Ground-state phase diagram of the Ising model on the square-hexagon-dodecagon lattice

The infinite square-hexagon-dodecagon lattice has sites (1,−4), (3,−4), (4,−3), (4,−1), (−4,1), (3,1), (4,2), (−4,3), (1,3), (−3,4), (−1,4), (2,4), repeated with periods (5,5) and (−5,10), with metric R² = x² + xy + y². Each site has a spin σ = ±1, and H = Σ J σᵢσⱼ − Σ h σᵢ, counting each pair once, with couplings labelled by symmetry class.

class | R² | example | pairs per site
1 | 3 | (3,1) to (4,2) | 1/2
1′ | 3 | (4,−1) to (3,1) | 1/2
2 | 4 | (3,1) to (1,3) | 1/2

Bound the ground-state energy per site, E₀, for all real J₁, J₁′, J₂ and h.

With spatial averages M = ⟨σ⟩ and C = ⟨σᵢσⱼ⟩, the energy per site is E = −hM + (1/2)J₁C₁ + (1/2)J₁′C₁′ + (1/2)J₂C₂. An inequality that holds in every state of a small cluster can be averaged over all the cluster's symmetry images. That makes it a linear constraint on these moments in any configuration, periodic or not. Below, a, b, c, … are the values on a cluster's sites, in order, and brackets give the classes of their pairs. A star marks the image under reversal of all spins.

On the pair a (3,1), b (1,3) [in class 2], L₁ = ⟨(1−a)(1−b)⟩ = 1 − 2M + C₂ ≥ 0.
On (4,−1), (3,1) [in class 1′], L₂ = ⟨(1−a)(1−b)⟩ = 1 − 2M + C₁′ ≥ 0.
On (3,1), (4,2) [in class 1], L₃ = ⟨(1−a)(1−b)⟩ = 1 − 2M + C₁ ≥ 0.
On the regular hexagon a (3,1), b (4,2), c (6,1), d (7,−1), e (6,−2), f (4,−1) [ab, cd, ef in class 1; bc, de, fa in 1′], one of a = b, b ≠ c, c = d, d ≠ e, e = f, f ≠ a must fail. Their failure rates obey 3(1 − C₁)/2 + 3(1 + C₁′)/2 ≥ 1, or L₄ = 4 − 3C₁ + 3C₁′ ≥ 0.
On the regular hexagon a (3,1), b (4,−1), c (6,−2), d (7,−1), e (6,1), f (4,2) [bc, de, fa in 1; ab, cd, ef in 1′], one of a = b, b ≠ c, c = d, d ≠ e, e = f, f ≠ a must fail. Their failure rates obey 3(1 − C₁′)/2 + 3(1 + C₁)/2 ≥ 1, or L₅ = 4 + 3C₁ − 3C₁′ ≥ 0.

These and their starred images, with the obvious 1 − C₁ ≥ 0, 1 − C₁′ ≥ 0 and 1 − C₂ ≥ 0, enclose a polytope with 19 vertices, listed here up to reversal. As E is linear, its least value at a vertex bounds E₀ from below.

vertex | k with Lₖ = 0 | M | C₁ | C₁′ | C₂ | E
I | 1, 2, 3 | 1 | 1 | 1 | 1 | (J₁ + J₁′ + J₂ − 2h)/2
II | 2, 4 | 1/3 | 1 | −1/3 | 1 | (3J₁ − J₁′ + 3J₂ − 2h)/6
III | 1, 2, 4 | 1/3 | 1 | −1/3 | −1/3 | (3J₁ − J₁′ − J₂ − 2h)/6
IV | 1, 3, 5 | 1/3 | −1/3 | 1 | −1/3 | (3J₁′ − J₁ − J₂ − 2h)/6
V | 1, 1* | 0 | 1 | 1 | −1 | (J₁ + J₁′ − J₂)/2
VI | 1, 1*, 4 | 0 | 1 | −1/3 | −1 | (3J₁ − J₁′ − 3J₂)/6
VII | 3, 3*, 5 | 0 | −1 | 1/3 | 1 | (J₁′ + 3J₂ − 3J₁)/6
VIII | 1, 1*, 3, 3*, 5 | 0 | −1 | 1/3 | −1 | (J₁′ − 3J₁ − 3J₂)/6
IX | 2, 2*, 3, 3* | 0 | −1 | −1 | 1 | (J₂ − J₁ − J₁′)/2
X | 1, 1*, 2, 2*, 3, 3* | 0 | −1 | −1 | −1 | (−J₁ − J₁′ − J₂)/2
XI | 2, 2*, 4 | 0 | 1/3 | −1 | 1 | (J₁ − 3J₁′ + 3J₂)/6
XII | 1, 1*, 2, 2*, 4 | 0 | 1/3 | −1 | −1 | (J₁ − 3J₁′ − 3J₂)/6
XIII | 1, 1*, 5 | 0 | −1/3 | 1 | −1 | (3J₁′ − J₁ − 3J₂)/6
XIV | 3, 5 | 1/3 | −1/3 | 1 | 1 | (3J₁′ + 3J₂ − J₁ − 2h)/6

Periodic structures realize these:
I: σ = +1 everywhere.
II: σ = −1 only where x + 2y ≡ 2, 13 mod 15 (12-site cell).
III: σ = −1 only at (6,1), (1,3), (−3,4), (2,4), with periods (5,5), (−5,10) (12-site cell).
IV: σ = −1 only where 2x + y ≡ 7, 8 mod 15 (12-site cell).
V: σ = −1 only where x − y ≡ 1 mod 3 (12-site cell).
VI: σ = −1 only where x − y ≡ 2, 7, 10 mod 15 (12-site cell).
VII: σ = −1 only at (3,1), (1,3), (−3,4), (−1,4), (1,6), (1,8), with periods (5,5), (−5,10) (12-site cell).
VIII: σ = −1 only at (4,−1), (6,1), (4,2), (1,3), (−1,4), (1,6), with periods (5,5), (−5,10) (12-site cell).
IX: σ = −1 only where x ≡ 1, 3 mod 5 (12-site cell).
X: σ = −1 only where 4x − y ≡ 4, 7, 8, 11 mod 15 (12-site cell).
XI: σ = −1 only at (2,−11), (2,−6), (4,−6), (3,1), (6,1), (8,1), (−11,2), (−6,2), (1,3), (−6,4), (1,6), (1,8), with periods (5,5), (15,−15) (24-site cell).
XII: σ = −1 only at (2,−11), (1,−7), (4,−6), (4,−1), (−12,1), (8,1), (−6,2), (4,2), (1,3), (−3,4), (1,6), (1,11), with periods (5,5), (15,−15) (24-site cell).
XIII: σ = −1 only where x − y ≡ 2, 5, 10, 13, 22, 23 mod 30 (24-site cell).
XIV: σ = −1 only at (1,−4), (3,−4), (−1,−3), (4,−3), (−3,−1), (4,−1), (−4,1), (3,1), (−4,3), (1,3), (−3,4), (−1,4), with periods (15,0), (0,15) (36-site cell).

As all 19 are realized, the bound is always exact. A realized vertex is a ground state wherever no adjacent vertex (in brackets) is lower, for example:
XII: J₁ + J₁′ + J₂ ≥ h (III), J₁ + J₁′ + J₂ + h ≥ 0 (III*), J₁ + J₁′ ≥ 0 (VI), J₁ ≤ 0 (X), J₂ ≥ 0 (XI).
XIII: J₂ ≥ h (IV), J₂ + h ≥ 0 (IV*), J₁ ≥ 0 (V), J₁ + J₁′ ≤ 0 (VIII).
XIV: J₁ ≥ h (I), J₂ ≤ 0 (IV), h ≥ J₁ + J₁′ (VII), h ≥ 0 (XIV*).

The last table starts from the box in which each moment has its own range, and admits the Lₖ by cluster size. It counts the region's vertices and those that a structure realizes. The searches whose results were kept took 0.01 s, with candidate clusters and inequalities already listed.

inequalities | vertices | realized | relative volume
none | 16 | 2 | 4.19
up to 2 sites | 9 | 5 | 1.05
up to 6 sites | 19 | 19 | 1.00